Extinction rate of a population with one-way infection, pair annihilation and erosion

Each site of an infinite chain is empty (0) or holds a particle (1). Strings of adjacent sites change as follows:
1 → 0 at rate 1
10 → 11 at rate 1
11 → 00 at rate 0.75
10 → 00 and 01 → 00 at rate 0.5 each
Bound the gap α above the empty state: the supremum of the rates at which the mean particle number decays exponentially from every finite start.

Bounds are rounded outwards (lower ones down, upper ones up). Percentages come from the printed bounds.

Let [w] count the occurrences of a pattern w, with * for any site, and let a prime denote the expected rate of change. Empty sites can be eliminated, as in [10] = [1] − [11]. Then
[1]′ = −[1] − 1.5[11]
[11]′ = [1] − 4.75[11] + [1*1] − 1.5[111]
[1*1]′ = [11] − 4[1*1] − 1.5[111] + [1**1] − 0.25[1*11] − 1.25[11*1]
[111]′ = [11] + [1*1] − 7.5[111] + [1*11] − 1.5[1111]

Lower bounds. These equations need not close. It is enough to find a combination F, at least a multiple of the particle number, with F′ ≤ −γF in every finite configuration; then α ≥ γ.
- F = [1] has F′ = −[1] − 1.5[11]. On the configurations 1, 11, 101, 111, 1001, 1011, 1101, 1111, −F′/F is 1.00, 1.75, 1.00, 2.00, 1.00, 1.50, 1.50, 2.13. In general −F′ − F = 1.5[11] ≥ 0, so α ≥ 1.
- F = 8[1] − 3[11] = 5[1] + 3[01] has F′ = −11[1] + 2.25[11] − 3[1*1] + 4.5[111]. On the configurations 1, 11, 101, 111, 1001, 1011, 1101, 1111, −F′/F is 1.38, 1.52, 1.56, 1.50, 1.38, 1.61, 1.61, 1.49. In general −F′ − 1.37F = 0.04[1] + 0.36[11] + 1.5[011] + 3[101] ≥ 0, so α ≥ 1.37.
- F = 50[1] − 22[11] − 5[1*1] + 6[111] = 29[1] + 15[01] + 5[001] + [010] has F′ = −72[1] + 30.5[11] + 4[1*1] − 4.5[111] − 5[1**1] + 7.25[1*11] + 6.25[11*1] − 9[1111]. On the configurations 1, 11, 101, 111, 1001, 1011, 1101, 1111, −F′/F is 1.44, 1.46, 1.47, 1.45, 1.49, 1.46, 1.47, 1.46. In general −F′ − 1.44F = 0.56[11] + 0.3[0011] + 1.25[0101] + 0.32[0110] + 5[1001] + 1.95[1010] + 0.18[1111] ≥ 0, so α ≥ 1.44.

Upper bounds. Ending the process once its particles span more than 3 sites only speeds the decay. The shapes 1, 11, 101, 111 then have the generator G = [[−3,1,0,0], [3,−4.75,0,1], [4,0,−6,1], [1.5,3,1,−6.5]]. The vector f = (10, 14, 12, 14) has −Gf = (16, 22.5, 18, 22) ≤ 1.61f, so α ≤ 1.61. Widths 2, 4, 6, 9, 12 with f optimized give 1.94, 1.498, 1.4538, 1.44876, 1.44861 (the last in 4 s).

An F with F′ ≥ −γF likewise gives α ≤ γ. Linear programs over the patterns up to each length, verified in integers, give:
length | α ≥ | α ≤ | seconds
1 | 1.00 | 2.50 | 0.1
2 | 1.388 | 1.75 | 0.2
3 | 1.4465 | 1.521 | 0.2
4 | 1.44843 | 1.469 | 0.2
5 | 1.44858 | 1.4546 | 0.3
6 | 1.44859 | 1.4504 | 0.4
8 | 1.44859 | 1.44878 | 6

So 1.44859 ≤ α ≤ 1.44861, a width of 0.0014% of the upper bound. Counts of single sites reach 69% of the upper bound.